Ten quantum particles joined as a tree with six leaves: bounds from springs

Ten distinguishable particles of mass 1 move in the two-dimensional continuum at zero total momentum. They are bonded along 1–2, 1–3, 1–5, 1–6, 2–7, 3–4, 7–8, 7–9, 7–10, and H = Σpᵢ²/2mᵢ + Σ_bonds v(r), with ħ = 1. Bound the ground-state energy E for v = −1/√r and v = r.

Bounds are rounded outwards (lower ones down, upper ones up), and the constants in their formulas in the safe direction. Percentages come from the printed numbers.

If the kinetic energy is at least Σap², with each p conjugate to its bond, then E is at least the sum of the lowest levels e(a) of ap² + v. The naive split divides each particle's 1/2m equally among its bonds. Any springs kr²/2 on the bonds give a split that wastes nothing: if their ground state has ⟨r²⟩ = D on a bond, then a = kD²/2 and p = Σₗ⟨rₗ·r⟩pₗ/⟨r²⟩ (optimized Hall–Post). In the tables D, a and e are rounded down in turn, and sums count each bond of a row. For k = 1 the normal modes' z = ω² solve (z − 1)³(z⁶ − 15z⁵ + 82z⁴ − 200z³ + 217z² − 89z + 10) = 0, and are 0.177, 0.538, 1, 1, 1, 1.65, 2.45, 4.84, 5.34, so Σω = ΣD ≈ 11.5.
bonds | naive a | D | a
1–2 | 1/8 + 1/4 = 3/8 | 1.20426 | 0.72512
1–3 | 1/8 + 1/4 = 3/8 | 1.22978 | 0.75617
1–5, 1–6 | 1/8 + 1/2 = 5/8 | 1.30315 | 0.84909
2–7 | 1/4 + 1/8 = 3/8 | 1.20795 | 0.72957
3–4 | 1/4 + 1/2 = 3/4 | 1.35344 | 0.91589
7–8, 7–9, 7–10 | 1/8 + 1/2 = 5/8 | 1.30509 | 0.85162

For v = −1/√r, scaling gives e(a) ≥ −0.645655/a^(1/3). The best springs obey k ∝ 1/D^(5/4), solved by iteration (0.1 s) and rounded.
bond | naive e | e at k = 1 | tuned k | D | a | e
1–2 | −0.8954 | −0.71868 | 1 | 1.2151 | 0.7382 | −0.71441
1–3 | −0.8954 | −0.70870 | 0.93 | 1.2869 | 0.7700 | −0.70443
1–5 (×2) | −0.7552 | −0.68185 | 0.8 | 1.4496 | 0.8405 | −0.68416
2–7 | −0.8954 | −0.71721 | 0.99 | 1.2255 | 0.7434 | −0.71274
3–4 | −0.7107 | −0.66485 | 0.72 | 1.5837 | 0.9029 | −0.66802
7–8 (×3) | −0.7552 | −0.68117 | 0.8 | 1.4543 | 0.8459 | −0.68270
Summing over bonds gives E ≥ −7.1729 (naive), −6.21665 (k = 1) and −6.21602 (tuned k). Parabolas α + 0.0822 kr²/2 that touch v lie above it, so envelope theory gives Σα + Σω ≤ −7.5804 + 10.5755 × √0.0822, and E ≤ −4.5483. A Gaussian with variances sD has ⟨H⟩ ≤ 2.6439/s − 8.5400/s^(1/4), so E ≤ −5.9644 at s = 1.33. Write it as exp(−ρ²/4s). Any function of this hyperradius ρ sees at most −0.58754∇² − 17.279/√ρ in 18 dimensions, the operator that reproduces those terms, so E ≤ −5.9970. On a tree, a product of two-body ground states has no cross terms, so E ≤ 9 e(1) ≤ −5.8108, as e(1) ≤ −0.645654.
Thus −6.21602 ≤ E ≤ −5.9970. Relative to the best upper bound, the three splits fall short by 20%, 3.7% and 3.7%, and the envelope misses by 24%. Tuning the springs closes under 1% of the gap left at k = 1.

For v = r, scaling gives e(a) ≥ 1.73721 a^(1/3). The best springs obey k ∝ 1/√D, solved by iteration (0.1 s) and rounded.
bond | naive e | e at k = 1 | tuned k | D | a | e
1–2 | 1.252 | 1.56071 | 1 | 1.20652 | 0.72784 | 1.56265
1–3 | 1.252 | 1.58267 | 0.99 | 1.23913 | 0.76004 | 1.58537
1–5 (×2) | 1.485 | 1.64501 | 0.95 | 1.33537 | 0.84702 | 1.64367
2–7 | 1.252 | 1.56389 | 1 | 1.21081 | 0.73303 | 1.56636
3–4 | 1.578 | 1.68707 | 0.93 | 1.40113 | 0.91287 | 1.68521
7–8 (×3) | 1.485 | 1.64664 | 0.95 | 1.33798 | 0.85034 | 1.64582
Summing over bonds gives E ≥ 12.759 (naive), 14.62428 (k = 1) and 14.62439 (tuned k). Parabolas α + 0.881 kr²/2 that touch v lie above it, so envelope theory gives Σα + Σω ≤ 5.306 + 11.298 × √0.881, and E ≤ 15.911. A Gaussian with variances sD has ⟨H⟩ ≤ 2.82441/s + 12.8803 √s, so E ≤ 14.679 at s = 0.577. Functions of its hyperradius see at most −0.627647∇² + 3.07836 ρ in 18 dimensions, so E ≤ 14.670. On a tree, a product of two-body ground states has no cross terms, so E ≤ 9 e(1) ≤ 15.635, as e(1) ≤ 1.73722.
Thus 14.62439 ≤ E ≤ 14.670. Relative to the best upper bound, the three splits fall short by 13%, 0.31% and 0.31%, and the envelope misses by 8.5%. Tuning the springs closes under 1% of the gap left at k = 1.